28 free fermions in a polyomino of 15 squares

· · A · ·
B C D · E
F G H I J
K L M N O

A to O are unit squares. Spinless fermions fill the lowest 28 levels λₙ of the continuum −∇² in their union, which has hard walls. Bound each level and the total energy. What would spin change?

Bounds are rounded outwards (lower ones down, upper ones up). Gaps and percentages come from the printed bounds.

With area 15, the Li–Yau bound on the sum is 2π×28²/15 ≥ 328.4. Cutting the region into rectangles, and freeing each side that isn't entirely wall, lowers every level. A rectangle's levels are π² times the sum of (half-waves/length)² along x and y:

piece | size | hard on | levels/π²
AD | 1×2 | right, top | (1/2)² + (1/4)² = 5/16; (1/2)² + (3/4)² = 13/16; (1/2)² + (5/4)² = 29/16; (3/2)² + (1/4)² = 37/16; too high: (3/2)² + (3/4)² = 45/16
BC | 2×1 | left, top | (1/4)² + (1/2)² = 5/16; (3/4)² + (1/2)² = 13/16; (5/4)² + (1/2)² = 29/16; (1/4)² + (3/2)² = 37/16; too high: (3/4)² + (3/2)² = 45/16
E | 1×1 | left, right, top | 1 + (1/2)² = 5/4; too high: 1 + (3/2)² = 13/4
FGHIJKLMNO | 5×2 | left, right, bottom | (1/5)² + (1/4)² = 41/400; (2/5)² + (1/4)² = 89/400; (3/5)² + (1/4)² = 169/400; (1/5)² + (3/4)² = 241/400; (4/5)² + (1/4)² = 281/400; (2/5)² + (3/4)² = 289/400; (3/5)² + (3/4)² = 369/400; 1 + (1/4)² = 17/16; (4/5)² + (3/4)² = 481/400; (6/5)² + (1/4)² = 601/400; 1 + (3/4)² = 25/16; (1/5)² + (5/4)² = 641/400; (2/5)² + (5/4)² = 689/400; (3/5)² + (5/4)² = 769/400; (6/5)² + (3/4)² = 801/400; (7/5)² + (1/4)² = 809/400; (4/5)² + (5/4)² = 881/400; (7/5)² + (3/4)² = 1009/400; 1 + (5/4)² = 41/16; too high: (8/5)² + (1/4)² = 1049/400

Hard partitions raise every level:

piece | size | levels/π²
A, E | 1×1 | 1 + 1 = 2; too high: 1 + 2² = 5
BCDFGHKLM | 3×3 | (1/3)² + (1/3)² = 2/9; (1/3)² + (2/3)² = 5/9; (2/3)² + (1/3)² = 5/9; (2/3)² + (2/3)² = 8/9; (1/3)² + 1 = 10/9; 1 + (1/3)² = 10/9; (2/3)² + 1 = 13/9; 1 + (2/3)² = 13/9; (1/3)² + (4/3)² = 17/9; (4/3)² + (1/3)² = 17/9; 1 + 1 = 2; (2/3)² + (4/3)² = 20/9; (4/3)² + (2/3)² = 20/9; 1 + (4/3)² = 25/9; (4/3)² + 1 = 25/9; (1/3)² + (5/3)² = 26/9; (5/3)² + (1/3)² = 26/9; (2/3)² + (5/3)² = 29/9; (5/3)² + (2/3)² = 29/9; too high: (4/3)² + (4/3)² = 32/9
IJNO | 2×2 | (1/2)² + (1/2)² = 1/2; (1/2)² + 1 = 5/4; 1 + (1/2)² = 5/4; 1 + 1 = 2; (1/2)² + (3/2)² = 5/2; (3/2)² + (1/2)² = 5/2; 1 + (3/2)² = 13/4; (3/2)² + 1 = 13/4; too high: (1/2)² + 2² = 17/4

Crouzeix–Raviart levels μₙ on triangles of diameter at most h give 1/λₙ ≤ 1/μₙ + (0.1893h)² (Liu). This proves λ₃₀ ≥ 31.7, which lets the Lehmann–Goerisch method turn 29 piecewise polynomial Ritz functions into lower bounds. Level by level, there are four lower bounds and two upper ones:

n | ≥ cut | ≥ enclosing 5×4 box | ≥ Liu | ≥ Lehmann | ≤ Ritz | ≤ partitioned
1 | 1.01 | 1.01 | 1.88 | 1.88575 | 1.88577 | 2.20
2 | 2.19 | 2.19 | 3.40 | 3.40935 | 3.40936 | 4.94
3 | 3.08 | 2.86 | 5.07 | 5.09197 | 5.09198 | 5.49
4 | 3.08 | 4.04 | 5.25 | 5.27316 | 5.27317 | 5.49
5 | 4.16 | 4.16 | 7.38 | 7.41422 | 7.41423 | 8.78
6 | 5.94 | 5.94 | 8.61 | 8.66152 | 8.66154 | 10.97
7 | 6.93 | 6.02 | 9.68 | 9.75037 | 9.75040 | 10.97
8 | 7.13 | 6.93 | 10.34 | 10.41071 | 10.41073 | 12.34
9 | 8.01 | 7.13 | 11.41 | 11.47673 | 11.47674 | 12.34
10 | 8.01 | 8.78 | 12.20 | 12.28055 | 12.28058 | 14.26
11 | 9.10 | 9.10 | 12.53 | 12.60653 | 12.60655 | 14.26
12 | 10.48 | 10.26 | 14.55 | 14.63696 | 14.63697 | 18.65
13 | 11.86 | 10.48 | 15.15 | 15.25068 | 15.25070 | 18.65
14 | 12.33 | 11.44 | 15.96 | 16.08224 | 16.08227 | 19.74
15 | 14.82 | 11.86 | 17.02 | 17.13222 | 17.13224 | 19.74
16 | 15.42 | 12.33 | 18.40 | 18.57005 | 18.57008 | 19.74
17 | 15.81 | 13.42 | 19.60 | 19.73920 | 19.73921 | 19.74
18 | 17.00 | 14.82 | 19.77 | 19.96263 | 19.96268 | 21.94
19 | 17.88 | 15.42 | 20.90 | 21.08932 | 21.08939 | 21.94
20 | 17.88 | 15.81 | 21.76 | 21.96819 | 21.96827 | 24.68
21 | 18.97 | 16.18 | 22.80 | 23.06088 | 23.06103 | 24.68
22 | 19.76 | 16.67 | 23.99 | 24.20130 | 24.20155 | 27.42
23 | 19.96 | 17.00 | 25.14 | 25.42094 | 25.42130 | 27.42
24 | 21.73 | 18.97 | 25.96 | 26.25383 | 26.25416 | 28.52
25 | 22.82 | 19.73 | 26.84 | 27.19644 | 27.19679 | 28.52
26 | 22.82 | 19.76 | 27.89 | 28.18638 | 28.18752 | 31.81
27 | 24.89 | 19.96 | 28.19 | 28.55589 | 28.55685 | 31.81
28 | 25.29 | 21.73 | 29.81 | 30.19665 | 30.19957 | 32.08

Below, bracketing sums the cut and partitioned columns, and the finer Liu row and the last row sum theirs. The other rows are separate runs. Rows with a polynomial degree use Lehmann–Goerisch and Ritz, on meshes that are plain or graded towards the re-entrant corners. Liu's totals are compared with the last upper bound.

method | size | total ≥ | total ≤ | gap/upper | time
bracketing | 4 and 4 pieces | 368 | 520 | 29% | –
Liu, h = 0.35 | 680 edges | 409.1 | – | 12% | 0.1 s
Liu, h = 0.088 | 11360 edges | 461.4 | – | 0.94% | 3.1 s
degree 2 | 201 functions | no bound, as Ritz value 29 is 32.96 | 485.4 | – | 20 ms
degree 3 | 481 functions | 456 | 467 | 2.4% | 80 ms
degree 3, graded | 787 functions | 459.3 | 466.6 | 1.6% | 0.1 s
degree 5, graded | 3141 functions | 465.7646 | 465.7717 | 0.0015% | 0.4 s

With spin ½, the 28 particles can share orbitals.

up, down | lower | upper | share of the polarized energy
27, 1 | 437.45 | 437.46 | 94%
26, 2 | 412.30 | 412.32 | 89%
25, 3 | 389.21 | 389.22 | 84%
24, 4 | 367.28 | 367.30 | 79%
23, 5 | 348.44 | 348.46 | 75%
22, 6 | 331.69 | 331.70 | 71%
21, 7 | 317.23 | 317.25 | 68%
20, 8 | 304.58 | 304.60 | 65%
19, 9 | 294.09 | 294.10 | 63%
18, 10 | 285.28 | 285.29 | 61%
17, 11 | 277.93 | 277.94 | 60%
16, 12 | 272.83 | 272.84 | 59%
15, 13 | 269.51 | 269.52 | 58%
14, 14 | 268.46 | 268.47 | 58%